Matching powers in a factorization for a linear rotor in an axial field

(a) A linear rotor has H = L² + V with V = (1/2) cos θ − (9/4) cos²θ − cos³θ − (1/4) cos⁴θ, in units of its rotational constant. E₀ is its lowest energy. Choose the factorization so as to cancel as much of V as possible. Does it give E₀ exactly?
(b) As in (a), with V = (7/2) cos θ − 3 cos²θ − 4 cos³θ − 4 cos⁴θ.

Bounds are rounded outwards (lower ones down, upper ones up). Gaps and percentages come from the rounded numbers as printed.

(a) The ground state has no node, so work among functions of θ alone. Here ∇²ψ = ψ″ + ψ′ cot θ, with weight sin θ. With c = cos θ ∈ [−1, 1], V = −c⁴/4 − c³ − 9c²/4 + c/2.

For real W(θ), integrating ‖ψ′ + Wψ‖² by parts gives H = A†A + U, with A = d/dθ + W and U = V + div W − W², where div W = W′ + W cot θ. As A†A ≥ 0, E₀ ≥ inf U, and a number lies under U if the difference can be written with no negative term. Take W = (ac + b) sin θ, and cancel the coefficients in U of
  c⁴: a² − 1/4 = 0, take a = 1/2
  c³: 2ab − 1 = b − 1 = 0, so b = 1

With W = (c/2 + 1) sin θ,
  div W = 3c²/2 + 2c − 1/2 and W² = −c⁴/4 − c³ − 3c²/4 + c + 1
  U = 3c/2 − 3/2
  U + 3 = 3c/2 + 3/2 = (3/2)(c + 1) ≥ 0
so E₀ ≥ −3, though not with equality, as U isn't constant.

It pays to cancel less. For W = c sin θ,
  div W = 3c² − 1 and W² = c² − c⁴
  U = 3c⁴/4 − c³ − c²/4 + c/2 − 1
  U + 6/5 = 3c⁴/4 − c³ − c²/4 + c/2 + 1/5 = (3/4)(c² − 2c/3 − 1/2)² + c²/6 + 1/80 ≥ 0
so E₀ ≥ −6/5 = −1.2.

Upper bound. The mean energy of any trial state is at least E₀. Take ψ = 1 + c/3, so that ψ′ = −(1/3) sin θ. Averaging over the normalized measure, ⟨cⁿ⁺²⟩/⟨cⁿ⟩ = (n + 1)/(n + 3) and odd moments vanish, so ⟨c²⟩ = 1/3, ⟨c⁴⟩ = 1/5 and ⟨c⁶⟩ = 1/7. Then
  norm = ⟨c²/9 + 2c/3 + 1⟩ = 1/27 + 1 = 28/27
  kinetic = ⟨−c²/9 + 1/9⟩ = −1/27 + 1/9 = 2/27
  potential = ⟨−c⁶/36 − 5c⁵/18 − 7c⁴/6 − 22c³/9 − 23c²/12 + c/2⟩ = −1/252 − 7/30 − 23/36 = −92/105
and E₀ ≤ (2/27 − 92/105)/(28/27) = −379/490 < −0.7734.

A more flexible state does better. Take ψ = 1 + c/6 + c²/2, so that ψ′ = (−c − 1/6) sin θ. With ⟨c⁸⟩ = 1/9 as well,
  norm = ⟨c⁴/4 + c³/6 + 37c²/36 + c/3 + 1⟩ = 1/20 + 37/108 + 1 = 188/135
  kinetic = ⟨−c⁴ − c³/3 + 35c²/36 + c/3 + 1/36⟩ = −1/5 + 35/108 + 1/36 = 41/270
  potential = ⟨−c⁸/16 − 7c⁷/24 − 71c⁶/72 − 49c⁵/36 − 45c⁴/16 − 89c³/72 − 25c²/12 + c/2⟩ = −1/144 − 71/504 − 9/16 − 25/36 = −59/42
and E₀ ≤ (41/270 − 59/42)/(188/135) = −296/329 < −0.8996.

So −1.2000 ≤ E₀ ≤ −0.8996, a gap of 14% of the zero-point energy (2.09). Numerically (uncertified) E₀ ≈ −0.90521. On the same scale the lower bounds −3.0000 and −1.2000 miss it by 100% and 14%, and the upper bounds −0.7734 and −0.8996 by 6.3% and 0.27%.

(b) With c = cos θ ∈ [−1, 1], V = −4c⁴ − 4c³ − 3c² + 7c/2.

Take W = (ac + b) sin θ, and cancel the coefficients in U of
  c⁴: a² − 4 = 0, take a = 2
  c³: 2ab − 4 = 4b − 4 = 0, so b = 1

With W = (2c + 1) sin θ,
  div W = 6c² + 2c − 2 and W² = −4c⁴ − 4c³ + 3c² + 4c + 1
  U = 3c/2 − 3
  U + 9/2 = 3c/2 + 3/2 = (3/2)(c + 1) ≥ 0
so E₀ ≥ −9/2 = −4.5, though not with equality, as U isn't constant.

It pays to cancel less. For W = 2c sin θ,
  div W = 6c² − 2 and W² = 4c² − 4c⁴
  U = −4c³ − c² + 7c/2 − 2
  U + 29/8 = −4c³ − c² + 7c/2 + 13/8 = 4(c + 5/8)²(1 − c) + (1/16)(c + 1) ≥ 0
so E₀ ≥ −29/8 > −3.63.

Upper bound. Take ψ = 1 − c, so that ψ′ = sin θ. Averaging over the normalized measure, ⟨cⁿ⁺²⟩/⟨cⁿ⟩ = (n + 1)/(n + 3) and odd moments vanish, so ⟨c²⟩ = 1/3, ⟨c⁴⟩ = 1/5 and ⟨c⁶⟩ = 1/7. Then
  norm = ⟨c² − 2c + 1⟩ = 1/3 + 1 = 4/3
  kinetic = ⟨−c² + 1⟩ = −1/3 + 1 = 2/3
  potential = ⟨−4c⁶ + 4c⁵ + c⁴ + 11c³/2 − 10c² + 7c/2⟩ = −4/7 + 1/5 − 10/3 = −389/105
and E₀ ≤ (2/3 − 389/105)/(4/3) = −319/140 < −2.27.

A more flexible state does better. Take ψ = 1 − 3c/2 + 5c²/2, so that ψ′ = (3/2 − 5c) sin θ. With ⟨c⁸⟩ = 1/9 as well,
  norm = ⟨25c⁴/4 − 15c³/2 + 29c²/4 − 3c + 1⟩ = 5/4 + 29/12 + 1 = 14/3
  kinetic = ⟨−25c⁴ + 15c³ + 91c²/4 − 15c + 9/4⟩ = −5 + 91/12 + 9/4 = 29/6
  potential = ⟨−25c⁸ + 5c⁷ − 71c⁶/4 + 219c⁵/8 − 40c⁴ + 243c³/8 − 27c²/2 + 7c/2⟩ = −25/9 − 71/28 − 8 − 9/2 = −4489/252
and E₀ ≤ (29/6 − 4489/252)/(14/3) = −3271/1176 < −2.78.

So −3.63 ≤ E₀ ≤ −2.78, a gap of 18% of the zero-point energy (4.67). Numerically (uncertified) E₀ ≈ −2.827. On the same scale the lower bounds −4.50 and −3.63 miss it by 36% and 17%, and the upper bounds −2.27 and −2.78 by 12% and 1.0%.